Counting the bound states of the well erfc(r)

In the continuum in three dimensions, H = −∇² + V(r) (ħ = 1, mass ½), with V(r) = −200 erfc(r). For E = 0, −30 and −60, limit the number N(ℓ) of levels below E with angular momentum ℓ, and the total Σ(2ℓ + 1)N(ℓ).

Limits and their constants are rounded outwards to the digits shown (lower ones down, upper ones up), before being turned into whole counts. The tables' limits and the percentages come from the printed numbers.

In t = ln r, N(ℓ) counts the levels of −d²/dt² − q below −λ², where λ = ℓ + ½ and q = r²(E − V). At E = 0, q = 200r² erfc(r), which peaks at r ≈ 0.84. As q ≤ 33.15 ≤ 6.5², only ℓ ≤ 5 can count (Hardy). Each nodal interval needs its own share of ∫q₊^p dt, where q₊ = max(q, 0) (Bargmann for p = 1, otherwise Glaser–Martin–Grosse–Thirring):
∫q₊ dt ≈ 50.000, times 1/2, gives N ≤ 25.01/λ
∫q₊² dt ≈ 1133.8, times 3/16, gives N ≤ 212.6/λ³
∫q₊⁴ dt ≈ 865510, times 945/8192, gives N ≤ 99850/λ⁷
∫√q₊ dt ≈ 13.038, times 2/π, gives N ≤ 8.31, as V is monotonic (Calogero–Cohn)
Solvable wells in t, with y ∝ r^b, give both limits. Morse's c + A(2y − y²) has ⌈(√A − √(λ² − c))/|b| − ½⌉ levels. Pöschl and Teller's c + Ay/(1 + y)² has ⌈(√(A + b²/4) − 2√(λ² − c))/b − ½⌉ levels. A negative count means none. Interval arithmetic proves:
(a) Aimed at ℓ = 4, y = (r/0.84)^(2/3) allows q ≥ −67.54 + 100(2y − y²), so N ≥ ⌈14.500 − 3√(λ² + 67.54)/2⌉.
(b) Aimed at ℓ = 0, y = (r/0.96)^(5/4) allows q ≥ −1.87 + 30(2y − y²), so N ≥ ⌈3.881 − 4√(λ² + 1.87)/5⌉.
(c) Aimed at ℓ = 4, y = (r/0.8)³ allows q ≤ 8.23 + 104y/(1 + y)², so N ≤ ⌈2.936 − 2√(λ² − 8.23)/3⌉ for λ² > 8.23.
(d) Aimed at ℓ = 0, y = (r/0.65)^(5/2) allows q ≤ 0.23 + 180y/(1 + y)², so N ≤ ⌈4.890 − 4√(λ² − 0.23)/5⌉.
The table has the three integral limits that depend on λ, which are to be rounded down, and the lettered ones, which are to be rounded up. Then come the range that all the limits prove, Calogero and Cohn's included, and the true N from a validated node count.
ℓ | p=1 | p=2 | p=4 | (a) | (b) | (c) | (d) | proved | N
0 | 50.1 | 1710 | 12800000 | 2.14 | 2.71 | none | 4.78 | 3–5 | 4
1 | 16.7 | 62.993 | 5850 | 1.96 | 2.25 | none | 3.76 | 3–4 | 3
2 | 10.1 | 13.7 | 164 | 1.61 | 1.60 | none | 2.93 | 2–3 | 3
3 | 7.15 | 4.96 | 15.6 | 1.10 | 0.87 | 1.60 | 2.12 | 2 | 2
4 | 5.56 | 2.34 | 2.68 | 0.44 | 0.11 | 0.63 | 1.32 | 1 | 1
5 | 4.55 | 1.28 | 0.66 | −0.34 | −0.66 | −0.19 | 0.51 | 0 | 0
The total, 51, is bracketed by 3 + 9 + 10 + 14 + 9 = 45 and 5 + 12 + 15 + 14 + 9 = 55. For ℓ ≤ 5, Bargmann alone allows 286, and all the integrals 118. Numerically, as λ rises from ½, N drops at λ ≈ 1.148, 2.541, 3.867 and 5.150. These have Σλ ≈ 12.706 and Σλ³ ≈ 212.34, which are 51% and 99.9% of their Lieb–Thirring limits, 25.01 and 212.6.

At E = −30, q = 200r² erfc(r) − 30r², which peaks at r ≈ 0.61 and vanishes at 1.02. As q ≤ 17.74 ≤ 4.5², only ℓ ≤ 3 can count. The integrals are about 22.123, 269.31, 59106 and 7.9095, so N ≤ 11.07/λ, 50.50/λ³, 6819/λ⁷ and 5.04.
(a) Aimed at ℓ = 2, y = (r/0.61)^(5/4) allows q ≥ −5.71 + 23(2y − y²), so N ≥ ⌈3.336 − 4√(λ² + 5.71)/5⌉.
(b) Aimed at ℓ = 0, y = (r/0.64)^(3/2) allows q ≥ −0.45 + 16(2y − y²), so N ≥ ⌈13/6 − 2√(λ² + 0.45)/3⌉.
(c) Aimed at ℓ = 2, y = (r/0.55)³ allows q ≤ 2.05 + 68y/(1 + y)², so N ≤ ⌈2.294 − 2√(λ² − 2.05)/3⌉ for λ² > 2.05.
(d) Aimed at ℓ = 0, y = (r/0.5)^(5/2) allows q ≤ 0.18 + 80y/(1 + y)², so N ≤ ⌈3.113 − 4√(λ² − 0.18)/5⌉.
ℓ | p=1 | p=2 | p=4 | (a) | (b) | (c) | (d) | proved | N
0 | 22.2 | 404 | 873000 | 1.38 | 1.60 | none | 2.91 | 2–3 | 2
1 | 7.38 | 14.97 | 400 | 1.07 | 1.07 | 1.996 | 1.97 | 2 | 2
2 | 4.43 | 3.24 | 11.2 | 0.56 | 0.44 | 0.93 | 1.15 | 1 | 1
3 | 3.17 | 1.18 | 1.06 | −0.06 | −0.21 | 0.17 | 0.34 | 0–1 | 0
The total, 13, is bracketed by 2 + 6 + 5 = 13 and 3 + 6 + 5 + 7 = 21.

At E = −60, q = 200r² erfc(r) − 60r², which peaks at r ≈ 0.46 and vanishes at 0.733. As q ≤ 9.12 ≤ 3.5², only ℓ ≤ 2 can count. The integrals are about 10.835, 67.287, 3883.1 and 5.4583, so N ≤ 5.418/λ, 12.62/λ³, 448.0/λ⁷ and 3.48.
(a) Aimed at ℓ = 0, y = (r/0.46)^(3/2) allows q ≥ −0.52 + 8.6(2y − y²), so N ≥ ⌈1.455 − 2√(λ² + 0.52)/3⌉.
(b) Aimed at ℓ = 2, y = (r/0.45)³ allows q ≤ 1.57 + 30.4y/(1 + y)², so N ≤ ⌈1.405 − 2√(λ² − 1.57)/3⌉ for λ² > 1.57.
(c) Aimed at ℓ = 0, y = (r/0.4)^(5/2) allows q ≤ 0.13 + 39.2y/(1 + y)², so N ≤ ⌈2.054 − 4√(λ² − 0.13)/5⌉.
ℓ | p=1 | p=2 | p=4 | (a) | (b) | (c) | proved | N
0 | 10.9 | 101 | 57400 | 0.87 | none | 1.78 | 1–2 | 1
1 | 3.62 | 3.74 | 26.3 | 0.34 | 0.86 | 0.89 | 1 | 1
2 | 2.17 | 0.81 | 0.74 | −0.28 | −0.03 | 0.08 | 0 | 0
The total, 4, is bracketed by 1 + 3 = 4 and 2 + 3 = 5.

Where the rounded working above lands on a short decimal, the bound is taken one unit further out, to allow for the digits not shown.